The spinless Salpeter equation for a particle of mass 0.5 in a linear potential with an exponential centre

In the continuum in three dimensions (ħ = c = 1), H = √(p² + 0.25) + V(r), with V = r − 10e^(−r). Bound the lowest level E for ℓ = 0, 1 and 3. Gaps are relative to the kinetic energy, without the rest mass.

Bounds are rounded outwards (lower ones down, upper ones up). Gaps and other percentages come from the printed numbers.

Two local substitutes for the root give lower bounds. One is Herbst's inequality, which in the sector ℓ is |p| ≥ C/r with C = 2Γ(ℓ/2 + 1)²/Γ(ℓ/2 + ½)². It's applied after √(p² + 0.25) ≥ s|p| + 0.5√(1 − s²) for any s in [0, 1]. The other uses that the square root is operator monotone: for any φ(r), 0.25 + p² ≥ M = 0.25 + φ′ + (2ℓ + 2)φ/r − φ², so H ≥ V + √M if M ≥ 0. From above, the root lies below each tangent (0.25 + p² + μ²)/(2μ), which gives a Schrödinger operator, and Ritz's method can take it exactly in momentum space. All bounds are proved in interval arithmetic. Brackets show the gap to the best bound on the other side.

For ℓ = 0, where the kinetic energy is about 2.54 (uncertified):
- With C = 2/π and s = 0.98, V + 0.98C/r ≥ −5.054, with its minimum at r ≈ 0.27, and the mass adds about 0.099, so E ≥ −4.96 (66%).
- φ = 2.8/(1 + r) gives M = 0.25 + 5.6/(r(1 + r)) − 10.64/(1 + r)² and E ≥ −4.23 (38%), tightest at r ≈ 0.30.
- φ = 1/(1 + r) + 1.12r/(0.25 + r²) gives M = 0.25 + 2/(r(1 + r)) + 3.36/(0.25 + r²) − 2/(1 + r)² − 2.24r/((1 + r)(0.25 + r²)) − 3.4944r²/(0.25 + r²)² and E ≥ −4.02 (29%), tightest at r ≈ 0.22.
- The best φ solves a Klein–Gordon problem: a validated node count shows 0.25 + p² ≥ max(−3.65 − V, 0)², so E ≥ −3.65 (15%).
- The nonrelativistic tangent μ = 0.5 adds 0.5 to the level of p² + V, at most −1.170, so E ≤ −0.67 (117%).
- The tangent μ = 3.1 adds about 1.590 to the level of p²/6.2 + V, at most −4.547, so E ≤ −2.95 (28%).
- The radial function e^(−3.5r) has ⟨V⟩ = −11237/1792 ≈ −6.271 and ⟨p²⟩ = 12.25, so Jensen's inequality would put its kinetic term below 3.536. Its momentum density, ∝ p²/(p² + 12.25)⁴, gives about 3.029, so E ≤ −3.24 (16%).
- Polynomials of 4, 6 and 8 terms times e^(−5r) give E ≤ −3.2726, −3.2733 and −3.2734 (1.3 s).
So −3.65 ≤ E ≤ −3.2734, a gap of 15%. The last Ritz step gained under 0.1% of that.

For ℓ = 1, where the kinetic energy is about 3.26 (uncertified):
- With C = π/2 and s = 0.99, V + 0.99C/r ≥ −2.473, with its minimum at r ≈ 0.46, and the mass adds about 0.071, so E ≥ −2.41 (35%).
- φ = 3.5r/(0.25 + r²) gives M = 0.25 + 17.5/(0.25 + r²) − 19.25r²/(0.25 + r²)² and E ≥ −1.70 (13%), tightest at r ≈ 0.65.
- φ = 3r/(0.25 + r²) + 0.3r/(0.05 + r) gives M = 0.25 + 1.5/(0.05 + r) + 15/(0.25 + r²) − 0.3r/(0.05 + r)² − 0.09r²/(0.05 + r)² − 1.8r²/((0.05 + r)(0.25 + r²)) − 15r²/(0.25 + r²)² and E ≥ −1.65 (11%), tightest at r ≈ 0.60.
- The best φ gives E ≥ −1.42 (4.3%).
- The nonrelativistic tangent μ = 0.5 adds 0.5 to the level of p² + V, at most 1.449, so E ≤ 1.95 (103%).
- The tangent μ = 3.8 adds about 1.933 to the level of p²/7.6 + V, at most −2.958, so E ≤ −1.02 (12%).
- The radial function r e^(−4.1r) has ⟨V⟩ ≈ −5.015 and ⟨p²⟩ = 16.81, so Jensen's inequality would put its kinetic term below 4.131. Its momentum density, ∝ p⁴/(p² + 16.81)⁶, gives about 3.753, so E ≤ −1.26 (4.9%).
- Polynomials of 4, 6 and 8 terms times r e^(−6r) give E ≤ −1.2784, −1.2800 and −1.2801 (1.6 s).
So −1.42 ≤ E ≤ −1.2801, a gap of 4.3%. The last Ritz step gained under 0.1% of that.

For ℓ = 3, where the kinetic energy is about 4.01 (uncertified):
- With C = 9π/8 and s = 1, V + C/r ≥ 0.724, with its minimum at r ≈ 0.80, so E ≥ 0.72 (17%).
- φ = 11/(2 + r) gives M = 0.25 + 88/(r(2 + r)) − 132/(2 + r)² and E ≥ 1.06 (8.6%), tightest at r ≈ 0.78.
- φ = 13/(2 + r) − 0.3 gives M = −2.4/r + 0.16 + 104/(r(2 + r)) + 7.8/(2 + r) − 182/(2 + r)² and E ≥ 1.11 (7.3%), tightest at r ≈ 0.84.
- The best φ gives E ≥ 1.368 (0.90%).
- The nonrelativistic tangent μ = 0.5 adds 0.5 to the level of p² + V, at most 4.4479, so E ≤ 4.948 (89%).
- The tangent μ = 4.5 adds about 2.2778 to the level of p²/9 + V, at most −0.6885, so E ≤ 1.590 (5.5%).
- The radial function r³ e^(−4.7r) has ⟨V⟩ ≈ −3.0683 and ⟨p²⟩ = 22.09, so Jensen's inequality would put its kinetic term below 4.7266. Its momentum density, ∝ p⁸/(p² + 22.09)¹⁰, gives about 4.4778, so E ≤ 1.410 (1.0%).
- Polynomials of 4, 6 and 8 terms times r³ e^(−5r) give E ≤ 1.40397, 1.40392 and 1.40390 (1.8 s).
So 1.368 ≤ E ≤ 1.40390, a gap of 0.90%. The last Ritz step gained under 0.1% of that.

The step from ℓ = 0 to ℓ = 1 is therefore between 1.85 and 2.37.